Band minimum with Rashba spin–orbit coupling, in a hexagonal lattice with plane group p3

A spin-½ particle in the infinite plane has H = p² + 0.5 p₁σy − 0.5 p₂σx + V, where p₁ and p₂ are the components of −i∇ along ∇x and across it (on the side of ∇y), and

V = 0.3 C₁ − 0.2 C₂
C₁ = sin x − sin y − sin(x − y)
C₂ = sin(2x − y) − sin(x − 2y) − sin(x + y)

The coordinates are the phases bᵢ·r of the cell's reciprocal basis, so ∇² = ∂x² + ∂x∂y + ∂y², with energies in units of ħ²b₁²/2m. Reciprocal vectors G = (h, j) have integer entries, and |G|² = h² + hj + j². Bound its least energy E₁ over all Bloch vectors.

Bounds are rounded outwards (lower ones down, upper ones up), and squared distances are rounded up. Percentages come from the printed numbers.

Term by term V ≥ −(0.3×3 + 0.2×3) = −1.5, and subdividing the cell proves V ≥ v = −0.78. First bound E₀, the least energy of p² + V, whose eigenfunction is positive and so fully symmetric.

function | t = p² | mean square
f₁ = 1 | 0 | 1
f₂ = cos x + cos y + cos(x − y) | 1 | 3/2
f₃ = sin x − sin y − sin(x − y) | 1 | 3/2
f₄ = cos(2x − y) + cos(x − 2y) + cos(x + y) | 3 | 3/2
f₅ = sin(2x − y) − sin(x − 2y) − sin(x + y) | 3 | 3/2
f₆ = cos 2x + cos 2y + cos(2x − 2y) | 4 | 3/2
f₇ = cos(3x − y) + cos(2x − 3y) + cos(x + 2y) | 7 | 3/2
f₈ = cos(3x − 2y) + cos(2x + y) + cos(x − 3y) | 7 | 3/2

C₁f₁ = f₃
C₂f₁ = f₅
Vf₁ = 0.3 f₃ − 0.2 f₅
C₁f₃ = (3/2) f₁ − f₂ + f₄ − (1/2) f₆
C₂f₃ = −(1/2) f₇ + (1/2) f₈
Vf₃ = 0.45 f₁ − 0.3 f₂ + 0.3 f₄ − 0.15 f₆ + 0.1 f₇ − 0.1 f₈

Orthogonal to f₁ and f₃, p² + V ≥ t + v ≥ 1 − 0.78 = 0.22. So E = −0.176 is a lower bound if the Schur complement of p² + V − E on f₁ and f₃ is nonnegative. Each other function lowers that by at most the product of its couplings over t + v − E, which leaves [[a, b], [b, c]], with
a = 0.176 − 0.06/2.396 ≥ 0.1509
c = 1.764 − 0.135/0.396 − 0.135/2.396 − 0.03375/3.396 − 0.03/6.396 ≥ 1.3521
b = 0.45
As a > 0 and ac ≥ b², E₀ ≥ −0.176. From above, f₁ + u f₃ has energy (0.9 u + 1.5 u²)/(1 + 1.5 u²), and u = −0.27 gives E₀ ≤ −0.120. More functions give −0.14910 ≤ E₀ ≤ −0.14909.

Without V the least energy is min [p² − 0.5 |p|] = −0.0625, so E₁ ≥ −0.8425. Multiplying the minimizing spinor plane wave by that eigenfunction gives E₁ ≤ E₀ − 0.0625 ≤ −0.2115. Completing squares, H = (p₁ + 0.25σy)² + (p₂ − 0.25σx)² − 0.125 + V. A gauge field, even a matrix one, can't bring the kinetic energy below that of the spinor's modulus, so this diamagnetic inequality gives E₁ ≥ E₀ − 0.125 ≥ −0.2741. Or give a share s of p² to the spin terms and the rest to V, and add the two parts' least energies. These rows include the best of s = 0.1, 0.2, …, 0.9:

s | spin part ≥ | lattice part ≥ | E₁ ≥
0.2 | −0.3125 | −0.1821 | −0.4946
0.4 | −0.1563 | −0.2312 | −0.3875
0.6 | −0.1042 | −0.3076 | −0.4118

V's symmetries, with the spin turned to match, and time reversal leave 1/6 of the zone, a triangle with corners Γ = (0, 0), K′ = (2/3, −1/3) and K = (1/3, 1/3). Keep 146 spinor waves, and use H ≥ p² − 0.5 |p| − 0.78 on the rest, with |p| ≥ |G| − max |k|, in a Schur complement at energy 0.4, to get a lower matrix. Cut the domain into cells, and let μ be the lower matrix's least eigenvalue at k, which is at most the lowest band there. For any point c, μ − |k − c|² is concave in k, so its least value at the corners bounds the whole cell. With rounded entries, eight triangles give E₁ ≥ −0.2502:

corners | μ there | c | squared distance to c | least difference
Γ, (1/6, −1/12), (1/6, 1/6) | −0.1881, −0.2208, −0.2293 | (0.17, 0.06) | 0.0427, 0.0211, 0.0111 | −0.2419
(1/6, −1/12), (1/3, −1/6), (1/6, 1/6) | −0.2208, −0.2293, −0.2293 | (0.25, 0) | 0.0209, 0.0209, 0.0209 | −0.2502
(1/6, 1/6), (1/4, 0), (1/3, 1/12) | −0.2293, −0.2292, −0.2197 | (0.21, 0.08) | 0.0057, 0.0048, 0.0157 | −0.2354
(1/6, 1/6), (1/3, 1/12), K | −0.2293, −0.2197, −0.2007 | (0.22, 0.22) | 0.0086, 0.0161, 0.0386 | −0.2393
(1/4, 0), (1/3, −1/6), (1/3, 1/12) | −0.2292, −0.2293, −0.2197 | (0.33, −0.06) | 0.0052, 0.0111, 0.0211 | −0.2408
(1/3, −1/6), (1/2, 0), (1/3, 1/12) | −0.2293, −0.1918, −0.2197 | (0.33, −0.06) | 0.0111, 0.0427, 0.0211 | −0.2408
(1/3, −1/6), K′, (1/2, 0) | −0.2293, −0.2007, −0.1918 | (0.44, −0.18) | 0.0102, 0.0402, 0.0468 | −0.2409
(1/3, 1/12), (1/2, 0), K | −0.2197, −0.1918, −0.2007 | (0.33, 0.17) | 0.0073, 0.0289, 0.0273 | −0.2280

Ritz's value at about (0.303, −0.152), found by the bisection below, gives E₁ ≤ −0.229622. The slack is the distance to the best upper bound, as a share of E₀ − E₁ ≈ 0.0805. Now bisect the worst cell repeatedly, each half keeping its parent's bound if that is better. Here the corner values and distances aren't rounded.

method | E₁ ≥ | slack | time
diamagnetic | −0.2741 | 55% | –
sharing, s = 0.4 | −0.3875 | 196% | –
one triangle | −0.3078 | 97% | 23 ms
eight triangles | −0.2501 | 25% | 0.2 s
30 triangles | −0.2319 | 2.8% | 0.9 s
120 triangles | −0.229677 | 0.068% | 3.7 s
500 triangles | −0.229623 | 0.0012% | 17 s

So −0.229623 ≤ E₁ ≤ −0.229622. At Γ the band is at least −0.1881, so the minimum isn't there. The spin terms gain between 1.28 and 1.29 times what they do without V. At other couplings:

spin–orbit terms times | E₀ − E₁ | without V | a near-best k
0.5 | [0.0196, 0.0198] | 0.0156 | (0.15, −0.07)
1 | [0.0805, 0.0806] | 0.0625 | (0.30, −0.15)
1.5 | [0.1943, 0.1945] | 0.1406 | (0.33, 0.33)